Closed-form bounds for a 16-site piece of the square lattice in the Hubbard model

The sites, with one orbital each, lie on a square grid:

 1   2   3
 4   5   6   7
 8   9  10  11
        12  13  14
            15  16

The 22 nearest-neighbour bonds are 1–2–3, 4–5–6–7, 8–9–10–11, 12–13–14, 15–16, 1–4, 2–5, 3–6, 4–8, 5–9, 6–10, 7–11, 10–12, 11–13, 13–15 and 14–16. The Hamiltonian is H = −t Σ hᵢⱼ + U Σ nᵢ↑nᵢ↓, where hᵢⱼ = Σσ (c†ᵢσ cⱼσ + h.c.) hops along a bond. Here t = 1 and U = 6, so energies are in units of t.

We bracket E₀, the lowest energy of this finite lattice model with 16 electrons, from the bond graph and its spectrum. Working figures are rounded, while bounds come from interval arithmetic.

Bounds are rounded outwards (lower ones down, upper ones up), and working figures to the nearest. Gaps and percentages come from the printed bounds.

The graph is bipartite, with the eight sites 1, 3, 5, 7, 8, 10, 13 and 16 on one sublattice and eight on the other, so by Lieb's theorem the ground state has spin 0. Its adjacency matrix A has four zero eigenvalues, and the others are ±x, where y = x² solves y⁶ − 22y⁵ + 173y⁴ − 610y³ + 998y² − 698y + 168 = 0. So x = 3.05048, 2.43712, 1.79516, 1.48137, 0.89566 and 0.73198. Dropping the repulsion gives E₀ ≥ −2Σx ≥ −20.784.

Langer and Mattis's bound splits H − 24 by spin, into two copies of Tσ + 1.5Σsᵢ(nᵢσ − ½), where Tσ is one spin's hopping and sᵢ = 2nᵢ,−σ − 1 = ±1 is conserved. With s the diagonal matrix of those signs, each is at least −½tr√(A² + 2.25 − 1.5(As + sA)). Changing sign on one sublattice reverses only the last term, so by concavity it can be dropped:
E₀ ≥ 24 − tr√(A² + 2.25) ≈ 24 − 2(3.3993 + 2.8617 + 2.3394 + 2.1082 + 1.7471 + 1.6691) − 4×1.5 = −10.2496, and the certified bound is E₀ ≥ −10.250.

Counting closed walks avoids the eigenvalues. From tr A² = 44, Jensen's inequality gives E₀ ≥ 24 − 16√(11/4 + 2.25) ≥ −11.778. The graph has 22 bonds, 44 two-bond paths, 86 three-bond paths, 20 three-armed stars, seven 4-cycles, 32 tailed 4-cycles and six 6-cycles, so tr A⁴ = 2×22 + 4×44 + 8×7 = 276 and tr A⁶ = 2×22 + 12×44 + 6×86 + 12×20 + 48×7 + 12×32 + 12×6 = 2120. The Gauss rule with these moments of y = x² has nodes at the roots of 155y² − 1361y + 1069, 0.872 and 7.909, with weights 11.730 and 4.270. It can only overestimate √(y + 2.25), whose fourth derivative is negative, so E₀ ≥ −10.336, which recovers 94% of the 1.528 that Jensen lost.

For upper bounds, let the two spins fill the negative levels of −A with opposite staggered potentials ±Δ. At Δ = 2.6, with ω = √(x² + Δ²), each eigenvalue ±x contributes −x²/ω to the hopping energy and Δ/ω to the total staggered moment.

x | eigenvalues | ω | x²/ω | Δ/ω
3.05048 | 2 | 4.00817 | 2.32162 | 0.64868
2.43712 | 2 | 3.56364 | 1.66671 | 0.72959
1.79516 | 2 | 3.15953 | 1.01996 | 0.82291
1.48137 | 2 | 2.99240 | 0.73334 | 0.86887
0.89566 | 2 | 2.74995 | 0.29172 | 0.94547
0.73198 | 2 | 2.70107 | 0.19836 | 0.96258
0.00000 | 4 | 2.60000 | 0.00000 | 1.00000

The hopping energy is −12.46342, and the moment per site is m = 0.872263. Each site's double occupancy is (1 − mᵢ²)/4, and uneven moments only lower the total, so this spin-density wave's repulsion is at most 24(1 − m²) ≈ 5.73977, and E₀ ≤ −6.723. A self-consistent unrestricted determinant reaches −6.748, with |n↑ − n↓| = 0.90 (1, 3, 7, 8, 12, 14, 15, 16), 0.86 (2, 4, 9, 11), 0.83 (5), 0.82 (6, 10) and 0.81 (13) on the sites in brackets.

A product of singlets puts the two-electron ground state on 1–2, 3–6, 4–8, 5–9, 7–11, 10–12, 13–15 and 14–16 (3 − √13 = −0.6056 each). The other 14 bonds average to zero, so E₀ ≤ −4.844.

With the unrestricted determinant, −10.250 ≤ E₀ ≤ −6.748, a gap of 52% of that state's binding energy from separate sites. Redoing the closed-form constructions at other U gives:

U | E₀ ≥ | ≤ spin-density wave | ≤ product of singlets | gap to the best of these
0.5 | −19.353 | −18.926 | −14.124 | 2.3%
1 | −18.058 | −17.126 | −12.492 | 5.4%
2 | −15.837 | −13.836 | −9.888 | 14%
4 | −12.537 | −9.250 | −6.627 | 36%
8 | −8.596 | −5.225 | −3.777 | 65%
16 | −5.060 | −2.713 | −1.969 | 87%